Testing the textbook uncertainty estimate for a linear-plus-cubic potential in three dimensions

(a) A particle in three dimensions has H = −∇² + V with V = r³/4 + r/2 (ħ²/2m = 1). E₀ is its lowest energy with angular momentum ℓ = 1. The kinetic energy here is at least (25/4)/⟨r²⟩. Let C be the minimum over s > 0 of F = 25/(4s²) + V(s). Prove or refute the claim E₀ ≥ C.
(b) As in (a), with V = r³/2 + r/2.
(c) As in (a), with V = 9r³ + r/2.

Bounds, including those on C, are rounded outwards (lower ones down, upper ones up). Gaps and percentages come from the rounded numbers as printed.

(a) Writing ψ = rYf(r), with Y a spherical harmonic, makes f a radial function in 5 dimensions, with ∇²f = f″ + 4f′/r and weight r⁴.

Jensen's inequality would settle it if V were convex in r², but r/2 is concave in it. Here F = s³/4 + s/2 + 25/(4s²), and
  s²(F − 127/30) = s⁵/4 + s³/2 − 127s²/30 + 25/4 = (s − 5/3)²(s³/4 + 5s²/6 + 31s/12 + 187/192) + (9409/8640)(s − 175/97)² ≥ 0
while F(5/3) = 125/108 + 5/6 + 9/4 = 229/54 < 4.2408. So C is at most that, and at least 127/30 > 4.2333.

For real W(r), integrating ‖f′ + Wf‖² by parts gives H = A†A + U, with A = d/dr + W and U = V + div W − W², where div W = W′ + 4W/r (it is enough to treat f that vanish near r = 0). As A†A ≥ 0, E₀ ≥ inf U, and a number lies under U if the difference can be written with no negative term. With W = kr + b + a/r, U = r³/4 − k²r² + (1/2 − 2bk)r − 2ak − b² + 5k + (4b − 2ab)/r + (3a − a²)/r², and inf U is largest near a = 0.238, b = −0.432 and k = 1.07. For W = 17r/16 − 3/8 + 3/(16r),
  div W = 85/16 − 3/(2r) + 9/(16r²) and W² = 289r²/256 − 51r/64 + 69/128 − 9/(64r) + 9/(256r²)
  U = r³/4 − 289r²/256 + 83r/64 + 611/128 − 87/(64r) + 135/(256r²)
  r²(U − 1099/256) = r⁵/4 − 289r⁴/256 + 83r³/64 + 123r²/256 − 87r/64 + 135/256 = (r − 2/3)²[(r − 2)²(r/4 + 4779/35072) + (1793/26304)(r − 789/326)²] + (3971/70416)(r − 105/76)² ≥ 0
so E₀ ≥ 1099/256 > 4.2929. That exceeds C, so the claim is true here.

Upper bound. The mean energy of any trial state is at least E₀. The state f = e^(−a²r²/2) has ⟨rⁿ⁺²⟩/⟨rⁿ⟩ = (n + 5)/(2a²) and ⟨r⟩ = 8/(3√π·a), and kinetic energy 5a²/2. So ⟨H⟩ = 5a²/2 + 2/(√π·a³) + 4/(3√π·a), which has a minimum near a = 0.960, and a = 19/20 gives E₀ ≤ 361/160 + 16000/(6859√π) + 80/(57√π) < 4.3642.

So 4.2929 ≤ E₀ ≤ 4.3642, a gap of 1.6% of the height above the bottom of the well. Numerically (uncertified) E₀ ≈ 4.35893. On the same scale the lower bound misses it by 1.5%, and the upper by 0.12%. C ≈ 4.23981 lies below the numerical E₀ by 2.7% of that scale.

(b) Jensen's inequality would settle it if V were convex in r², but r/2 is concave in it. Here F = s³/2 + s/2 + 25/(4s²), and
  s²(F − 26/5) = s⁵/2 + s³/2 − 26s²/5 + 25/4 = s(s − 3/2)²(s²/2 + 3s/2 + 31/8) + (61/20)(s − 1395/976)² + 1195/62464 ≥ 0
while F(3/2) = 27/16 + 3/4 + 25/9 = 751/144 < 5.216. So C is at most that, and at least 26/5 = 5.2.

With W = kr + b + a/r, U = r³/2 − k²r² + (1/2 − 2bk)r − 2ak − b² + 5k + (4b − 2ab)/r + (3a − a²)/r², and inf U is largest near a = 0.272, b = −0.572 and k = 1.42. For W = 3r/2 − 3/4 + 3/(8r),
  div W = 15/2 − 3/r + 9/(8r²) and W² = 9r²/4 − 9r/4 + 27/16 − 9/(16r) + 9/(64r²)
  U = r³/2 − 9r²/4 + 11r/4 + 93/16 − 39/(16r) + 63/(64r²)
  r²(U − 53/10) = r⁵/2 − 9r⁴/4 + 11r³/4 + 41r²/80 − 39r/16 + 63/64 = (r − 3/4)²[(r − 2)²(r/2 + 3/8) + (1/8)(r − 9/8)² + 3/3328] + (841/33280)(r − 165/116)² ≥ 0
so E₀ ≥ 53/10 = 5.3. That exceeds C, so the claim is true here.

Upper bound. The state f = e^(−a²r²/2) has ⟨rⁿ⁺²⟩/⟨rⁿ⟩ = (n + 5)/(2a²) and ⟨r⟩ = 8/(3√π·a), and kinetic energy 5a²/2. So ⟨H⟩ = 5a²/2 + 4/(√π·a³) + 4/(3√π·a), which has a minimum near a = 1.09, and a = 11/10 gives E₀ ≤ 121/40 + 4000/(1331√π) + 40/(33√π) < 5.405.

So 5.300 ≤ E₀ ≤ 5.405, a gap of 1.9% of the height above the bottom of the well. Numerically (uncertified) E₀ ≈ 5.3960. On the same scale the lower bound misses it by 1.8%, and the upper by 0.17%. C ≈ 5.2141 lies below the numerical E₀ by 3.4% of that scale.

(c) Jensen's inequality would settle it if V were convex in r², but r/2 is concave in it. Here F = 9s³ + s/2 + 25/(4s²), and
  s²(F − 29/2) = 9s⁵ + s³/2 − 29s²/2 + 25/4 = (s − 5/6)²(9s³ + 15s² + 77s/4 + 383/288) + (1681/288)(s − 235/246)² ≥ 0
while F(5/6) = 125/24 + 5/12 + 9 = 117/8 = 14.625. So C is at most that, and at least 29/2 = 14.5.

With W = kr + b + a/r, U = 9r³ − k²r² + (1/2 − 2bk)r − 2ak − b² + 5k + (4b − 2ab)/r + (3a − a²)/r², and inf U is largest near a = 0.330, b = −1.25 and k = 4.53. For W = 9r/2 − 6/5 + 3/(10r),
  div W = 45/2 − 24/(5r) + 9/(10r²) and W² = 81r²/4 − 54r/5 + 207/50 − 18/(25r) + 9/(100r²)
  U = 9r³ − 81r²/4 + 113r/10 + 459/25 − 102/(25r) + 81/(100r²)
  r²(U − 15) = 9r⁵ − 81r⁴/4 + 113r³/10 + 84r²/25 − 102r/25 + 81/100 = (r − 2/5)²[(r − 1)²(9r + 99/20) + 8r/25 + 17/500] + 157/12500 ≥ 0
so E₀ ≥ 15. That exceeds C, so the claim is true here.

Upper bound. The state f = e^(−a²r²/2) has ⟨rⁿ⁺²⟩/⟨rⁿ⟩ = (n + 5)/(2a²) and ⟨r⟩ = 8/(3√π·a), and kinetic energy 5a²/2. So ⟨H⟩ = 5a²/2 + 72/(√π·a³) + 4/(3√π·a), which has a minimum near a = 1.90, and a = 15/8 gives E₀ ≤ 1125/128 + 4096/(375√π) + 32/(45√π) < 15.353.

So 15.000 ≤ E₀ ≤ 15.353, a gap of 2.3% of the height above the bottom of the well. Numerically (uncertified) E₀ ≈ 15.3104. On the same scale the lower bound misses it by 2.0%, and the upper by 0.28%. C ≈ 14.6021 lies below the numerical E₀ by 4.6% of that scale.